A ring of 26 squares around 2/5 of a flux quantum

· · A B C D · ·
· · E F G H · ·
· I J K ○ L M ·
· N O P Q R S T
U V W X Y Z · ·

A flux f = 2/5 threads the hole ○, and the lettered unit squares are field-free, with Neumann walls. Bound the lowest eigenvalue λ₁ of the continuum magnetic Laplacian.

Bounds, including those on the difference between two levels, are rounded outwards (lower ones down, upper ones up). Gaps and that difference come from the printed bounds.

For an upper bound, let ψ have constant modulus, and let its phase change only across the strips from the hole to the outside: CG, LM and QY of length 2; IJK of length 3. They add like resistors, to Σ1/length = 11/6, so λ₁ ≤ (4π/5)²/(26×11/6) ≤ 0.133.

From below, split ψ into its means on the squares and a remainder, which costs at least π². That gives 1/λ₁ ≤ 1/a + 1/π², where a is the lowest level of the squares' graph Laplacian, with the phase 4π/5 on PQ and XY. Less 0.0392, that matrix has these Gaussian pivots:

square | neighbours | diagonal | pivot
A | B E | 1.9608 | 1.961
B | A C F | 2.9608 | 2.451
C | B D G | 2.9608 | 2.553
D | C H | 1.9608 | 1.569
E | A F J | 2.9608 | 2.323
F | B E G K | 3.9608 | 2.799
G | C F H | 2.9608 | 1.905
H | D G L | 2.9608 | 1.415
I | J N | 1.9608 | 1.961
J | E I K O | 3.9608 | 2.833
K | F J P | 2.9608 | 1.794
L | H M R | 2.9608 | 2.183
M | L S | 1.9608 | 1.503
N | I O V | 2.9608 | 2.324
O | J N P W | 3.9608 | 2.803
P | K O Q X | 3.9608 | 2.723
Q | P R Y | 2.9608 | 2.594
R | L Q S Z | 3.9608 | 2.999
S | M R T | 2.9608 | 1.724
T | S | 0.9608 | 0.381
U | V | 0.9608 | 0.961
V | N U W | 2.9608 | 1.341
W | O V X | 2.9608 | 1.318
X | P W Y | 2.9608 | 1.175
Y | Q X Z | 2.9608 | 1.132
Z | R Y | 1.9608 | 0.0019

All 26 are positive, so a > 0.0392 and λ₁ ≥ 0.0390. On Crouzeix–Raviart triangles of diameter h:

h | edges | Liu's bound | linear Ritz | gap/Ritz | time
1 | 171 | 0.0425 | 0.0543 | 22% | 20 ms
1/2 | 654 | 0.0457 | 0.0505 | 9.5% | 40 ms
1/4 | 2556 | 0.0470 | 0.0490 | 4.1% | 60 ms
1/8 | 10104 | 0.04763 | 0.04838 | 1.6% | 0.4 s

Given Liu's bound on a higher level, Lehmann–Goerisch with quartic elements encloses two.

f | graph bound | given | λ₁ | λ₂ | strips' bound
1/12 | 0.00192 | λ₃ ≥ 0.31 | 0.002370 to 0.002371 | 0.2207 to 0.2208 | π²/1716 ≤ 0.00576
1/6 | 0.00766 | λ₃ ≥ 0.324 | 0.009371 to 0.009373 | 0.1995 to 0.1996 | π²/429 ≤ 0.0231
1/4 | 0.0167 | λ₃ ≥ 0.337 | 0.02062 to 0.02063 | 0.1738 to 0.1739 | 3π²/572 ≤ 0.0518
1/3 | 0.0287 | λ₃ ≥ 0.347 | 0.03527 to 0.03528 | 0.1475 to 0.1476 | 4π²/429 ≤ 0.0921
2/5 | 0.0390 | λ₃ ≥ 0.352 | 0.04800 to 0.04801 | 0.1285 to 0.1286 | 48π²/3575 ≤ 0.133
5/12 | 0.0414 | λ₃ ≥ 0.353 | 0.05099 to 0.05100 | 0.1244 to 0.1245 | 25π²/1716 ≤ 0.144
1/2 | 0.0482 | λ₃ ≥ 0.355 | 0.05963 to 0.05965 | 0.1132 to 0.1133 | 3π²/143 ≤ 0.208

At f = 1/2 they avoid crossing by 0.0535 to 0.0537, and the lower quartic state has these probabilities, in percent and uncertified:

  ·   · 4.2 3.2 1.9 1.1   ·   ·
  ·   · 4.8 3.6 1.6 0.4   ·   ·
  · 6.8 5.7 4.6   ○ 0.3 0.6   ·
  · 7.3 6.4 5.1 3.3 1.7 1.1 1.1
8.7 7.9 6.8 5.3 3.8 2.7   ·   ·